Which orbitals give the best lower bound from a few operators: one N–O σ bond and two lone pairs of hydroxylamine with its N–O–H5 angle at 115°

Hydroxylamine (H₃NO, SMILES NO), with its N–O–H5 angle set to 115°. Bond lengths in Å: N–O 1.43. We keep 6 electrons in 4 atom-centred combinations of RHF/def2-SVP orbitals, and freeze the other 12. They are 1 = sp(N→O), 2 = sp(O→N), 3 = sp(N), 4 = p(O).

Let a_p and b_p remove an up and a down electron from orbital p, and E_pq = a_p†a_q + b_p†b_q. Then H = Σ h_pq E_pq + ½ Σ (pq|rs) (E_pq E_rs − δ_qr E_ps) is defined by these rounded integrals, with h_pq = h_qp and (pq|rs) = (qp|rs) = (rs|pq). Any others are set to zero. That can drop small repulsion integrals, apart from their mean field, which we add to h. With that and the rounding, this H is only a model of the active space. Energies are in millihartree.
h11 = −3113, h22 = −3491, h33 = −2813, h44 = −3067, h12 = −404, h13 = −193, h23 = −7
(11|11) = 871, (11|22) = 514, (11|33) = 652, (11|44) = 402, (22|22) = 981, (22|33) = 368, (22|44) = 758, (33|33) = 745, (33|44) = 311, (44|44) = 774
(12|12) = 15, (13|13) = 59, (14|14) = 4, (23|23) = 4, (24|24) = 62
(11|12) = 14, (11|13) = 36, (11|23) = 2, (22|12) = 7, (22|13) = 33, (22|23) = −28, (33|12) = −9, (33|13) = 20, (33|23) = 11, (44|12) = −6, (44|13) = 25, (44|23) = −21
(12|13) = 7, (13|23) = −4, (14|24) = 2, (24|34) = −2

E₀ is the lowest energy of this finite-basis H for 6 electrons with total spin 0. ⟨H⟩ is linear in the moments γ_pq = ⟨E_pq⟩ and Γ(pq|rs) = ⟨E_pq E_rs⟩ − δ_qr γ_ps, the spin-free one- and two-electron reduced density matrices (RDMs). As H is real, we can take the state to be real, with γ_pq = γ_qp and Γ(pq|rs) = Γ(rs|pq) = Γ(qp|sr). Minimizing ⟨H⟩ over all values of the moments that meet a chosen set of necessary conditions is a semidefinite program, and gives a lower bound (the variational 2-RDM method, or bootstrap).

Our operators are the excitations E_pq, the triplet excitations M_pq = √6 b_p†a_q, the singlet pairs S_pq = b_q a_p + b_p a_q, the triplet pairs T_pq = √6 a_q a_p, the hole pairs S† and T†, and c_p = √2 a_p and c†. The square roots only clear fractions. Averaging a state over all directions of its spin leaves γ and Γ unchanged, so we always do so, for trial states too. Then γ and Γ determine the averages of our operators' products. Normal ordering gives
⟨M_pq†M_rs⟩ = 3δ_pr γ_qs − Γ(qp|rs) − 2Γ(qs|rp)
⟨S_pq†S_rs⟩ = Γ(pr|qs) + Γ(ps|qr)
⟨T_pq†T_rs⟩ = Γ(pr|qs) − Γ(ps|qr)
For holes, add 2δ_pq w_rs + 2δ_rs w_pq − δ_ps w_rq − δ_rq w_ps to each Γ(pq|rs), where w = δ − γ.

The N-representability conditions that we impose are:
- Sum rules, two for the number of electrons and one for the total spin: R = Σ γ_pp − 6, R_pq = Σ_r Γ(pq|rr) − 5γ_pq and V_pq = Σ_r Γ(pr|rq) + γ_pq are zero.
- Box bounds: 0 ≤ γ_pp ≤ 2, 0 ≤ Γ(pp|qq) ≤ 4, and any other γ is within ±1 and Γ within ±2.
- ⟨A†A⟩ ≥ 0 for each single operator A above.
- The square O†O has ⟨O†O⟩ ≥ 0 for every real combination O of the operators in a chosen basis, so that their moment matrix ⟨A†B⟩ is positive semidefinite. It has a block for each type of operator, and the constant 1 counts as type E. Complete blocks give the P (S, T), Q (S†, T†) and G (E, M) conditions. With only two holes, Q alone would already be exact.

This H is small enough to diagonalize, so we do that first. To make a trial state, we take the main kets of the exact lowest state, and optimize and round their amplitudes. This trial state, which we don't normalize, gives an upper bound. In its kets, pq creates the singlet pair a_p†b_q† + a_q†b_p†, and pp creates a_p†b_p†.
ψ = 200|12 33 44⟩ + 189|22 33 44⟩ + 131|11 33 44⟩ − 11|11 22 44⟩ − 6|11 22 33⟩ − 5|11 23 44⟩ − 3|13 22 44⟩
Its energy is U ≈ −11518.065, and its correlation energy, counted from the determinant of its most occupied natural orbitals, is 26. The orbitals hold 0.86, 1.14, 2.00 and 2.00 electrons. By the gap we mean U minus the lower bound, and by a gain or loss a rise or fall of the lower bound. We also solve with complete blocks beforehand, and use that bound and E₀ to judge our progress and decide when to stop.

We start with an empty basis. The bound is then −12512.

A complete block is the same condition in any orbitals, but a few operators are not, and nor are the box bounds. We add up to 13 operators in these orbitals, and then start again in localized orbitals that span the same space. To set that budget, we made a first run in each set of orbitals, not shown here. Each could go past 13 operators while its gap was still large, but had to stop once it had 25 or more. They added 13 and 18 respectively. We took the smallest number, but at least 13. At each step we look for single operators or small groups that would rule out the current minimizer, and shortlist them, mainly by cheap estimates that use ψ. We try each candidate by solving again, and keep the one that raises the bound most per operator. Those that we show or work through are picked afterwards: the winner, and a sample that favours large gains and violations. Choices are made before rounding, and ties or very near ties are broken arbitrarily. Gains, losses and computed bounds follow from the rounded gaps, so a very small gain or loss shows as zero. Moments, matrix entries, weights and other diagnostics are each rounded from unrounded values, so they can disagree in the last digits, or show as zero when small. Numbers are computed in floating point unless they are called proved. Proved bounds are rounded outwards, and the windows between them come from the printed numbers, as do percentages. By the minimizer we mean the optimal moments, taken near their analytic centre if they aren't unique.

In tables, O combines the new operators, and perhaps some already in the basis, so that its square has a negative average at the minimizer.

Step 1. The gap is 994. We try 22 candidates, and show 9.
The off-diagonal moments that lower the minimizer's energy most, relative to ψ, are γ13 = 1 (0.01 in ψ; coefficient −386 in ⟨H⟩, counting every term with this moment), Γ(24|24) = −2 (−0.01 in ψ; coefficient 62 in ⟨H⟩) and Γ(13|13) = −2 (−0.03 in ψ; coefficient 59 in ⟨H⟩).
add | O | ⟨O†O⟩ | in ψ | gain
E24, E42 | E24 + 0.8 E42 | −2.6 | 0.84 | 100
M11, M13, M32 | M32 − 0.8 M11 + 0.8 M13 | −23 | 3.2 | 48
M12, M22, M32 | M22 + 0.9 M32 + 0.7 M12 | −22 | 0.2 | 176
M22, M32 | M22 + M32 | −12 | 1.8 | 145
S11, S33 | S11 + 0.6 S33 | −3.4 | 1.9 | 97
S11†, S33† | S11† + S33† | −8.0 | 1.0 | 118
S22†, S23† | S22† − S23† | −8.0 | 0.48 | 96
S22†, S23†, S44† | S22† − S23† + S44† | −24 | 0.4 | 228
S22†, S44† | S22† + S44† | −8.0 | 0.47 | 124
We keep S22†, S23† and S44†.

The dual solution is a certificate: it writes ⟨H⟩ as the bound plus nonnegative terms, such as weighted squares. A term's slack is its value in ψ, so the slacks add up to the gap and show where the bound, or ψ, falls short. In a tight certificate, an operator's square can therefore have a large weight only if the operator nearly annihilates ψ. A certificate's split into squares isn't unique, so squares that we quote in different places can come from different splits.

Step 2. The gap is 766. We try 22 candidates, and show 8.
Terms with most slack, taking at most one from each block: 61(2 − Γ(23|44)) has 122; 59(2 + Γ(13|13)) has 116; 32(2 − Γ(13|33)) has 64.
add | O | ⟨O†O⟩ | in ψ | gain
E13, E31 | E31 + 0.8 E13 | −2.6 | 0.68 | 112
E13, E31, E33 | E31 + 0.7 E13 − 0.6 E33 | −6.1 | 1.9 | 198
M13, M31 | M31 − 0.8 M13 | −7.7 | 2.0 | 112
M24, M34 | M24 + M34 | −12 | 2.6 | 100
S11, S33 | S11 + 0.6 S33 | −3.4 | 1.9 | 96
S11† | S11† + S22† | −8.0 | 3.1 | 66
S11†, S33† | S11† + S22† + S33† | −24 | 2.9 | 228
S33† | S22† + S33† | −8.0 | 0.43 | 44
We keep S11† and S33†.

Step 3. The gap is 538. We try 22 candidates, and show 7.
Terms with most slack: 46(2 − Γ(23|44)) has 92; the square of S22† + 0.56 S11† + 0.2 S33† + 0.16 S44† + … with weight 48 has 77; 32(2 − Γ(13|33)) has 64.
Off the diagonal, the energy is lowered most by γ13 = 1 (0.01 in ψ; coefficient −386 in ⟨H⟩), Γ(23|44) = 2 (0.00 in ψ; coefficient −42 in ⟨H⟩), Γ(11|13) = −1 (0.02 in ψ; coefficient 72 in ⟨H⟩) and Γ(22|23) = 1 (0.01 in ψ; coefficient −56 in ⟨H⟩).
add | O | ⟨O†O⟩ | in ψ | gain
E21, E22, E31 | E21 + 0.9 E31 − 0.6 E22 | −7.9 | 0.22 | 84
E21, E31 | E21 + E31 | −4.0 | 1.4 | 44
M12, M22 | M22 + 0.8 M12 | −7.7 | 0.11 | 26
S12† | S11† + S12† | −8.0 | <0.01 | 86
S13† | S11† + S13† | −8.0 | 1.1 | 50
c1†, c2† | c2† + 0.6 c1† | −0.84 | 0.12 | 17
c1†, c2†, c3† | c2† + c3† + 0.7 c1† | −4.3 | 0.06 | 91
We keep S12†, which puts a singlet pair into sp(N→O) and sp(O→N). The operator S12† + 0.9 S11† puts an electron into the bonding combination of sp(O→N) and sp(N→O), φ2 + 0.9φ1 (where φ_p is orbital p), which already holds 1.97 electrons. So its square averages to only 0.027 in ψ, against 1.2 for S12† alone. The new certificate has S12† in the square of S11† + 0.71 S22† + 0.33 S12† − 0.17 S33† + …, with weight 36, and its cross terms with S12† supply all of the coefficient −8 of Γ(13|23) in ⟨H⟩.

Steps 4 to 6, showing only what we keep:
step | gap | add | O | ⟨O†O⟩ | in ψ | gain
4 | 452 | S13† | S11† + S13† | −8.0 | 1.1 | 118
5 | 334 | S14†, S24†, S34† | S24† + S34† + 0.7 S14† | −8.6 | 0 | 246
6 | 88.2 | T12†, T13†, T23† | T12† + 0.7 T13† − 0.7 T23† | −11 | 0 | 88.2

With 13 operators added, the bound is −11518.069 and the gap is 0.004.

For a proof in whole numbers, we take the conditions that we chose, and leave out operators or split blocks wherever that loses little. We then search for whole numbers near their sum-of-squares certificate for 40⟨H⟩, by lattice reduction and simulated annealing, having found nothing good enough for 20⟨H⟩. Each Gram matrix Z below is given by its lower triangle. It is positive semidefinite, since in Gaussian elimination every pivot is positive, and so Σ Z_AB ⟨A†B⟩ ≥ 0.

S13†: 20284
S23†: 7960 16044
S12†: 1520 1080 13542
S33†: 820 1560 −80 13303
S22†: 0 780 8360 40 12561
S44†: 0 −40 40 0 620 12535
S11†: 1140 140 8500 590 150 40 8921
Pivots: 20284, 12920, 13410, 13149, 7338, 12486, 0.86

S24†: 23946
S34†: 880 16844
S14†: 8140 920 13126
Pivots: 23946, 16812, 10336

T13†: 29800
T12†: 280 20244
T23†: 60 −160 19260
Pivots: 29800, 20241, 19259

Sum rules: 58732 R − 8323 R11 − 16760 R12 + 160 R13 − 4903 R22 − 3440 R23 − 15681 R33 + 11277 R44 + 7901 V11 − 16120 V12 − 1840 V13 − 599 V22 − 1920 V23 + 3975 V33 − 20867 V44
Subtract the averages of all these from 40⟨H⟩. For example, these coefficients of 40⟨H⟩ split as follows:
γ12: −32320 = −99640 (S†) − 360 (T†) + 67680 (sum rules)
Γ(11|12): 1120 = 34000 (S†) − 32880 (sum rules)
Γ(12|21): 600 = 13542 (S†) − 20244 (T†) + 7302 (sum rules)
Γ(12|33): −720 = 15920 (S†) + 120 (T†) − 16760 (sum rules)
Γ(12|44): −480 = 16280 (S†) − 16760 (sum rules)
Γ(13|31): 2360 = 20284 (S†) − 29800 (T†) + 11876 (sum rules)
Γ(24|42): 2480 = 23946 (S†) − 21466 (sum rules)
The remainder is −460284 − 68γ33 − 104γ44 + 48Γ(34|43), which by the box bounds is at least −460724.
So E₀ ≥ −460724/40. The computed bound was −11518.069, so this shorter proof gives up 0.031.

With the trial state, we have proved −11518.100 ≤ E₀ ≤ −11518.064, a window of 0.036, or 0.14% of ψ's correlation energy. Our earlier diagonalization gave E₀ ≈ −11518.068, so the lower bound is off by 0.032 and the upper by 0.004.

Now take localized orbitals. In terms of the first set of orbitals χ, they are:
1 = σ(N–O) ≈ 0.65χ1 + 0.76χ2
2 = sp(N) ≈ χ3
3 = p(O) ≈ χ4
4 = σ*(N–O) ≈ 0.76χ1 − 0.65χ2
The integrals are rounded afresh, so E₀ may change a little:
h11 = −3730, h22 = −2813, h33 = −3067, h44 = −2874, h12 = −128, h14 = 125, h24 = −142
(11|11) = 767, (11|22) = 480, (11|33) = 601, (11|44) = 701, (22|22) = 745, (22|33) = 311, (22|44) = 540, (33|33) = 774, (33|44) = 559, (44|44) = 709
(12|12) = 23, (13|13) = 40, (14|14) = 202, (24|24) = 40, (34|34) = 26
(11|12) = 15, (11|14) = −51, (11|24) = 41, (22|12) = 22, (22|14) = 139, (22|24) = 8, (33|14) = −177, (33|24) = 33, (44|12) = 10, (44|24) = 28
(12|14) = 13, (12|24) = 27, (13|34) = −29, (14|24) = −8, (23|34) = 2

As before, we first diagonalize H, solve with complete blocks, and make a trial state:
ψ = 200|11 22 33⟩ − 23|22 33 44⟩ − 6|11 33 44⟩ − 3|11 22 44⟩ − 3|12 33 44⟩
Its energy is U ≈ −11517.370, and its correlation energy, counted from its first ket, is 25. The orbitals hold 1.97, 2.00, 2.00 and 0.03 electrons.

With the same starting basis, the bound is −14586.

Steps 1 and 2, showing only what we keep:
step | gap | add | O | ⟨O†O⟩ | in ψ | gain
1 | 3069 | M13, M43 | M13 + 0.6 M43 | −5.0 | 2.2 | 592
2 | 2477 | M31 | M13 − M31 | −12 | 0.1 | 192

Step 3. The gap is 2285. We try 22 candidates, and show 8.
Terms with most slack: 320(2 + Γ(14|22)) has 639; 202(2 + Γ(14|14)) has 358.
(a) The minimizer has Γ(11|12) = 2 (0.00 in ψ; coefficient 30 in ⟨H⟩) and Γ(14|22) = −2 (0.00 in ψ; coefficient 278 in ⟨H⟩). For A = M21, B = M24 and C = M11,
⟨A†A⟩ = 3γ11 − 2Γ(11|22) − Γ(12|21) = 0
⟨A†B⟩ = 3γ14 − Γ(12|24) − 2Γ(14|22) = 7.86, ⟨B†B⟩ = 3γ44 − 2Γ(22|44) − Γ(24|42) = 0
⟨A†C⟩ = −3Γ(11|12) = −6, ⟨B†C⟩ = −Γ(11|24) − 2Γ(12|41) = 6, ⟨C†C⟩ = 3γ11 − 3Γ(11|11) = 0
So O = A − B + 0.9C has ⟨O†O⟩ = −37, against less than 0.1 in ψ.
Adding M11, M21 and M24 would constrain Γ(14|22), Γ(11|24), Γ(12|41), Γ(12|24) and Γ(11|12), whose box-bound terms have slack 639 + 50 + 49 + 25 + 4 = 767. They gain 462, though none of them helps alone.
(b) The minimizer has Γ(14|14) = −2 (−0.23 in ψ; coefficient 202 in ⟨H⟩), γ11 = 1.88, γ44 = 0.13, Γ(11|11) = 1.88 and Γ(44|44) = 0.12. For O = S11† + 0.7 S44†,
⟨O†O⟩ = [4 − 4γ11 + 2Γ(11|11)] + 0.49[4 − 4γ44 + 2Γ(44|44)] + 2.8Γ(14|14) = 0.24 + 1.82 − 5.60 = −3.54, against 1.3 in ψ.
Adding S11† and S44† would constrain Γ(14|14), whose box-bound term has slack 358. They gain 294.
(c) The minimizer has Γ(14|22) = −2 (0.00 in ψ; coefficient 278 in ⟨H⟩), Γ(12|24) = −2 (0.00 in ψ; coefficient 54 in ⟨H⟩), γ14 = 0.62 (0.00 in ψ; coefficient 250 in ⟨H⟩), Γ(11|22) = 3.76, Γ(12|21) = −1.88, Γ(22|44) = 0.26 and Γ(24|42) = −0.13. For O = M21 − M24,
⟨O†O⟩ = [3γ11 − 2Γ(11|22) − Γ(12|21)] + [3γ44 − 2Γ(22|44) − Γ(24|42)] − 2[3γ14 − Γ(12|24) − 2Γ(14|22)] = 0.00 + 0.00 − 15.72 = −15.72, against less than 0.1 in ψ.
Adding M21 and M24 would constrain Γ(14|22) and Γ(12|24), whose box-bound terms have slack 639 + 25 = 664. They gain 362, though neither helps alone.
Gains from other candidates: E14 and E22 → 242; E14 and E41 → 267; M21 and M22 → 39; M21, M22 and M24 → 502; S11†, S22† and S44† → 419.
We keep M21 and M24. Since M24 puts an electron into the nearly full sp(N), it nearly annihilates ψ, and its square averages to only 0.0067 there. The new certificate has M24 in the square of M21 − M24, with weight 89.

Step 4. The gap is 1923. We try 22 candidates, and show 15.
(a) The minimizer has Γ(12|22) = −2 (0.00 in ψ; coefficient 44 in ⟨H⟩) and Γ(11|24) = −2 (0.00 in ψ; coefficient 82 in ⟨H⟩). For A = M12, B = M14 and C = M22,
⟨A†A⟩ = 3γ22 − 2Γ(11|22) − Γ(12|21) = 0.18
⟨A†B⟩ = 3γ24 − 2Γ(11|24) − Γ(12|41) = 6, ⟨B†B⟩ = 3γ44 − 2Γ(11|44) − Γ(14|41) = 0.18
⟨A†C⟩ = −3Γ(12|22) = 6, ⟨B†C⟩ = −2Γ(12|24) − Γ(14|22) = −2, ⟨C†C⟩ = 3γ22 − 3Γ(22|22) = 0.05
So O = A − 0.8B − 0.8C has ⟨O†O⟩ = −21, against 0.1 in ψ.
Adding M12, M14 and M22 would constrain Γ(12|24), Γ(14|22), Γ(12|42), Γ(22|24) and 6 more, whose box-bound terms have slack 337 + 141 + 108 + 85 + 277 = 948. They gain 642, and separately they gain 151, 117 and 140.
(b) The minimizer has Γ(34|34) = −2 (−0.03 in ψ; coefficient 26 in ⟨H⟩), γ33 = 1.98, γ44 = 0.09, Γ(33|44) = 0.15 and Γ(34|43) = −0.08. For O = M34 − 0.6 M43,
⟨O†O⟩ = [3γ44 − 2Γ(33|44) − Γ(34|43)] + 0.36[3γ33 − 2Γ(33|44) − Γ(34|43)] + 3.6Γ(34|34) = 0.05 + 2.06 − 7.20 = −5.09, against 2.0 in ψ.
Adding M34 would constrain Γ(34|34), whose box-bound term has slack 51. It gains 171.
(c) The minimizer has Γ(12|22) = −2 (0.00 in ψ; coefficient 44 in ⟨H⟩), γ12 = 0.80 (0.00 in ψ; coefficient −256 in ⟨H⟩), γ11 = 1.94, γ22 = 1.98, Γ(11|22) = 3.85, Γ(12|21) = −1.92 and Γ(22|22) = 1.97. For O = M21 − M22,
⟨O†O⟩ = [3γ11 − 2Γ(11|22) − Γ(12|21)] + [3γ22 − 3Γ(22|22)] − 2[3γ12 − 3Γ(12|22)] = 0.04 + 0.03 − 16.80 = −16.73, against less than 0.1 in ψ.
Adding M22 would constrain Γ(22|24) and Γ(12|22), whose box-bound terms have slack 85 + 24 = 109. It gains 140.
Gains from other candidates: E14 and E41 → 293; E21 and E24 → 174; M11 → 100; M12 → 151; M14 → 117; M14, M22 and M42 → 572; M23 → 73; M33 → 29; M42 → 158; S11† and S44† → 318; S12†, S14† and S22† → 238; T12† and T24† → 210.
We keep M12, M14 and M22. Since M14 puts an electron into the nearly full σ(N–O), it nearly annihilates ψ, and its square averages to only 0.080 there. The new certificate has M14 in the square of M14 + M22 − 0.12 M12 − 0.1 M21 + …, with weight 42, and its cross terms with M14 supply 21 of the coefficient 82 of Γ(11|24) in ⟨H⟩.

Step 5. The gap is 1281. We try 22 candidates, and show 8.
Terms with most slack: 202(2 + Γ(14|14)) has 358; 155(2 + Γ(14|22)) has 310.
(a) The minimizer has Γ(14|14) = −2 (−0.23 in ψ; coefficient 202 in ⟨H⟩), Γ(11|11) = 1.91 and Γ(44|44) = 0.23. For O = S44 + 0.7 S11,
⟨O†O⟩ = 2Γ(44|44) + 0.98Γ(11|11) + 2.8Γ(14|14) = 0.46 + 1.87 − 5.60 = −3.27, against 1.4 in ψ.
Adding S11 and S44 would constrain Γ(14|14), whose box-bound term has slack 358. They gain 196.
(b) The minimizer has Γ(14|24) = 2 (0.03 in ψ; coefficient −16 in ⟨H⟩), γ11 = 1.91, γ44 = 0.23, Γ(11|44) = 0.27, Γ(14|41) = −0.13, Γ(22|44) = 0.32 and Γ(24|42) = −0.16. For O = M24 + 0.7 M41,
⟨O†O⟩ = [3γ44 − 2Γ(22|44) − Γ(24|42)] + 0.49[3γ11 − 2Γ(11|44) − Γ(14|41)] − 4.2Γ(14|24) = 0.21 + 2.61 − 8.40 = −5.58, against 2.8 in ψ.
Adding M41 would constrain Γ(14|14), Γ(14|22), Γ(14|24) and Γ(12|41), whose box-bound terms have slack 358 + 310 + 32 + 23 = 723. It gains 362.
(c) The minimizer has Γ(11|12) = −0.90 (0.00 in ψ; coefficient 30 in ⟨H⟩), Γ(11|22) = 3.68 and Γ(12|21) = −1.84. For O = M11 − M21,
⟨O†O⟩ = [3γ11 − 3Γ(11|11)] + [3γ11 − 2Γ(11|22) − Γ(12|21)] + 6Γ(11|12) = 0.00 + 0.21 − 5.40 = −5.19, against 0.01 in ψ.
Adding M11 would constrain Γ(12|41), whose box-bound term has slack 23. It gains 129.
Gains from other candidates: E14, E41 and E44 → 536; M42 → 245; M44 → 250; S11† and S44† → 306; S24† and S33† → 8.
We keep M41, which moves an electron from σ(N–O) to σ*(N–O) and flips its spin. To see why M14 and M41 go together, note that M14|22 33 44⟩ = −M41|11 22 33⟩. These kets have amplitudes −23 and 200 in ψ, so they cancel in M14 − 0.12 M41. Its square averages to 0.0015 in ψ, against 0.080 for M14 alone. The new certificate has M41 in the square of M14 + 0.52 M22 − 0.28 M41 − 0.08 M24 + …, with weight 121, and its cross terms with M41 supply all of the coefficient 202 of Γ(14|14) in ⟨H⟩.

Step 6. The gap is 919. We try 23 candidates.
Off the diagonal, the energy is lowered most by Γ(14|22) = −2 (0.00 in ψ; coefficient 278 in ⟨H⟩), γ14 = −0.89 (0.00 in ψ; coefficient 250 in ⟨H⟩) and Γ(24|33) = −2 (0.00 in ψ; coefficient 66 in ⟨H⟩).
As a check, we then solve for each operator not yet in block M, with these gains: M11 → 397; M23 → 49; M32 → 36; M33 → 122; M34 → 223; M42 → 204; M44 → 392.
The best of these is also the best of our candidates. We keep M11, which flips the spin in σ(N–O).

Steps 7 to 9, showing only what we keep:
step | gap | add | O | ⟨O†O⟩ | in ψ | gain
7 | 522 | M34 | M34 − 0.7 M43 | −6.1 | 2.8 | 141
8 | 381 | M42 | M24 − M42 | −8.2 | 5.6 | 120
9 | 261.0 | M33 | M24 − M33 | −9.3 | 0.01 | 61.0

With 13 operators added, the bound is −11717.4 and the gap is 200.0.

The sum-of-squares certificate for the conditions that we chose, rounded to rational numbers and verified in exact arithmetic, proves E₀ ≥ −11717.4. These are some of its main squares:
weight | operator | slack
156 | M14 + 0.45 M22 − 0.22 M41 − 0.11 M33 + … | 10
123 | M24 − 0.68 M21 − 0.21 M12 + 0.2 M22 + … | 0.1
56 | M34 + 0.78 M31 − 0.24 M43 | 17

With the trial state, we have proved −11717.4 ≤ E₀ ≤ −11517.3, a window of 200.1, or 8.0 times ψ's correlation energy. Our earlier diagonalization gave E₀ ≈ −11517.5, so the lower bound is off by 199.9 and the upper by 0.2.

Each set of orbitals has its own trial state, and complete blocks would leave them gaps of 0.004 and 0.095. So to compare them, we give how far each gap is above that:
operators added, at most | atom-centred orbitals | localized orbitals
0 | 994 | 3069
3 | 766 | 2285
5 | 538 | 1923
8 | 334 | 1281
10 | 88.2 | 522
13 | 0.000 | 199.9